Ground-state energy of soft matter in 5 dimensions with the harmonic contact repulsion max(0, 1 − r/1.5)²

Identical classical particles lie in 5 dimensions at mean density 1, with the pair energy v(r) = max(0, 1 − r/1.5)². They may coincide. Bound e₀, the infimum of the energy per particle e over all periodic configurations, with any cell and any number of particles in it.

Bounds are rounded outwards (lower ones down, upper ones up). Unless stated otherwise, gaps come from the printed bounds, and shares of the gap are rounded so that they add up.

Poisson summation gives, for any smooth and rapidly falling radial h,
e = [ĥ(0) − h(0)]/2 + ½ Σ n (v − h)(r) + ½ Σ m ĥ(k),
where n is the mean number of partners at distance r, m ≥ 0 is the Bragg intensity at |k| > 0 (1 for each reciprocal vector of a lattice), and transforms use exp(−2πik·x). The first term is Cohn and Kumar's bound if h ≤ v and ĥ ≥ 0. Numerically v̂(0) = 1.903, and v̂ dips to −0.0033 at k = 1.09, so h = v isn't allowed. The D₅* crystal has its first Bragg shell at 1.231, and putting that at the dip would take (1.231/1.09)⁵ = 1.8 particles per site.

The best trial crystal from a wider scan, and four of its rivals, with each pair on a site costing v(0) = 1. Both v and e use the unrounded r, and e covers all shells, with the tail bounded.
crystal | per site | first three r (n) on other sites | v(r) | e, at most
A₅* | 1 | 1.092 (12), 1.381 (30), 1.465 (20) | 0.0740, 0.00626, 0.000542 | 0.544
D₅⁺ | 1 | 1.118 (16), 1.414 (40), 1.803 (80) | 0.0648, 0.00327, 0 | 0.585
A₅⁺³ | 1 | 1.202 (30), 1.473 (30), 1.901 (132) | 0.0393, 0.000330, 0 | 0.596
D₅ | 2 | 1.414 (80), 2 (180), 2.449 (480) | 0.00327, 0, 0 | 0.631
D₅* | 2 | 1.32 (20), 1.475 (64), 1.866 (80) | 0.0145, 0.000272, 0 | 0.654

A certificate of degree 3. With x = 0.8πr² and y = πk²/0.8, the transform takes x, x², x³ times e⁻ˣ to 2.5 − y, 8.75 − 7y + y², 39.375 − 47.25y + 13.5y² − y³ times 0.8^(−5/2) e⁻ʸ. So
h = (0.763 + 0.0364x + 0.137x² − 0.031x³) e⁻ˣ has
ĥ = 0.8^(−5/2) (0.832125 + 0.46935y − 0.2815y² + 0.031y³) e⁻ʸ.
Interval arithmetic proves h ≤ v and ĥ ≥ 0. It's nearly tight at r = 0.52 (v = 0.4268, h = 0.4264), r = 1.44 (v = 0.001600, h = 0.001558) and k = 1.14 (ĥ = 0.00017). With ĥ(0) = 1.4537 it gives e₀ ≥ 0.34.

Higher degrees, verified in the same way, with the best of five widths. Gaps are relative to the correlation energy, 0.408, by which the upper bound undercuts the 0.952 of uncorrelated particles. The shells (uncertified) are the first with a weight over 0.001 in the relaxed optimum, the cheapest n, m ≥ 0 that obey Poisson's formula to that degree. No configuration need have them.
degree | x/πr² | r (n) | k (m) | lower bound | gap | seconds (for that width)
3 | 0.8 | 0.519 (1.28), 1.44 (98.4) | 1.138 (40.7) | 0.351 | 47% | 0.09
7 | 0.8 | 0.481 (1.41), 1.432 (88.4), 2.169 (410) | 1.097 (35.7), 1.807 (189) | 0.415 | 32% | 0.1
15 | 1 | 0.426 (1.31), 1.431 (87.5), 2.099 (262) | 1.094 (37.3), 1.742 (146) | 0.428 | 28% | 0.1
27 | 1 | 0.427 (1.31), 1.431 (87.2), 2.088 (241) | 1.093 (37.2), 1.74 (144) | 0.429 | 28% | 0.4
41 | 2 | 0.427 (1.31), 1.431 (87.2), 2.088 (241) | 1.093 (37.2), 1.74 (144) | 0.429 | 28% | 0.7
So 0.429 ≤ e₀ ≤ 0.544.

The gap, from unrounded values, shell by shell in the best trial state:
shell | n or m | share of gap
r = 1.092 | 12 | 39.6%
r = 1.381 | 30 | 4.8%
r = 1.465 | 20 | 1.9%
k = 1.182 | 30 | 21.7%
k = 1.672 | 90 | 2.9%
k = 2.048 | 140 | 2.7%
Farther shells supply 26.4%.

The last h also proves e₀ ≥ 0.823ρ − 0.394 at every density ρ.